How strongly can an electron–hole liquid bind?

Electrons of charge −1 and principal masses 1, 1 and 20 neutralize holes of charge 1 and principal masses 2, 2 and 6, in three dimensions, with Coulomb forces, in Hartree units. Both are fermions, whose numbers of flavours (spins and valleys, electrons first) are (1, 2), (1, 8), (2, 4), (2, 8) or (4, 8). We bound e, the least energy per hole over all numbers of particles.

The ratios of lower to upper bounds come from the printed numbers, and are rounded up.

Freeze one species, and let the other, with ν flavours and density ρ, move among them. By the Lieb–Thirring inequality its kinetic energy is at least K∫ρ^(5/3), with K = 0.3(6π²/(1.456ν))^(2/3)/m, where the geometric mean mass m is 2.715 for electrons and 2.885 for holes. Each step is rounded to the safe side.

Baxter's inequality bounds the whole Coulomb energy by −pΣ1/Dᵢ, Dᵢ being a moving particle's distance to the nearest frozen one, and p = 3. Add and subtract μ for each moving particle. Minimizing over ρ, the well (p/r − μ)₊ around each frozen particle costs at most w/√μ, with w = (π²/2)(0.6/K)^(3/2)p³. So e ≥ −μ − w/√μ.

Flavours | (1, 2) | (1, 8) | (2, 4) | (2, 8) | (4, 8)
electrons move: K | 1.306 | 1.306 | 0.8232 | 0.8232 | 0.5186
w | 41.50 | 41.50 | 82.91 | 82.91 | 165.9
best μ | 7.55 | 7.55 | 12.0 | 12.0 | 19.0
e ≥ | −22.7 | −22.7 | −36.0 | −36.0 | −57.1
holes move: K | 0.7747 | 0.3074 | 0.4880 | 0.3074 | 0.3074
w | 90.82 | 363.4 | 181.7 | 363.4 | 363.4
best μ | 12.7 | 32.1 | 20.2 | 32.1 | 32.1
e ≥ | −38.2 | −96.3 | −60.7 | −96.3 | −96.3

Thomas–Fermi theory keeps the screening. By Teller's theorem its molecules lie above their separate atoms. For an atom of charge z, any screened potential zχ(br)/r with χ(0) = 1 gives E ≥ −1.6π(0.6/K)^(3/2)z^(5/2)I/√b − z²bJ/2, with I = ∫χ^(5/2)dy/√y and J = ∫χ′²dy. The best b turns that into −cz^(7/3)/K.

χ(y) | I, a Beta function | J | c ≤
(1 − y)², cut at 1 | B(1/2, 6) = 0.7388 | 4/3 | 2.376
(1 − y)⁸, cut at 1 | B(1/2, 21) = 0.3891 | 64/15 | 2.283
(1 + y)^(−2) | B(1/2, 9/2) = 0.8590 | 4/5 | 2.216
(1 + y)^(−5/2) | B(1/2, 23/4) = 0.7554 | 25/24 | 2.221

By the Lieb–Oxford inequality, exchange and correlation gain at most 1.64∫ρ^(4/3). A share x of the kinetic energy caps that at 1.64²/(4xK) for each moving particle. So e ≥ −a/(1 − x) − s/x, which at best is −(√a + √s)², with the atoms' a = 2.216/K and s = 0.6724/K. Finally, split H = (T₁ + θV) + (T₂ + (1 − θ)V) to use both kinetic energies. Bounds −A and −B go with the coupling's square, so e ≥ −θ²A − (1 − θ)²B, or −AB/(A + B) at best.

Flavours | (1, 2) | (1, 8) | (2, 4) | (2, 8) | (4, 8)
electrons move: a | 1.697 | 1.697 | 2.692 | 2.692 | 4.274
s | 0.5149 | 0.5149 | 0.8169 | 0.8169 | 1.297
e ≥ | −4.09 | −4.09 | −6.48 | −6.48 | −10.3
holes move: a | 2.861 | 7.209 | 4.541 | 7.209 | 7.209
s | 0.8680 | 2.188 | 1.378 | 2.188 | 2.188
e ≥ | −6.89 | −17.4 | −11.0 | −17.4 | −17.4
electrons' θ, by Teller | 0.63 | 0.81 | 0.63 | 0.73 | 0.63
e ≥, both, by Baxter | −14.3 | −18.4 | −22.6 | −26.3 | −35.9
e ≥, both, by Teller | −2.57 | −3.32 | −4.08 | −4.73 | −6.48

From above, distant excitons with a spherical 1s orbital and the direction-averaged reduced mass 180/193 give e ≤ −0.4663. Fermi seas at hole density n give tn^(2/3) − un^(1/3), or −u²/(4t) at best.

Flavours | (1, 2) | (1, 8) | (2, 4) | (2, 8) | (4, 8)
t, kinetic | 2.675 | 2.075 | 1.685 | 1.453 | 1.062
u, exchange | 1.499 | 1.232 | 1.189 | 1.072 | 0.9443
e ≤, seas | −0.210 | −0.182 | −0.209 | −0.197 | −0.209
best lower/best upper | 5.52 | 7.12 | 8.75 | 10.2 | 13.9

So the matter is stable, and its binding is known to within a factor that runs from 5.52 to 13.9.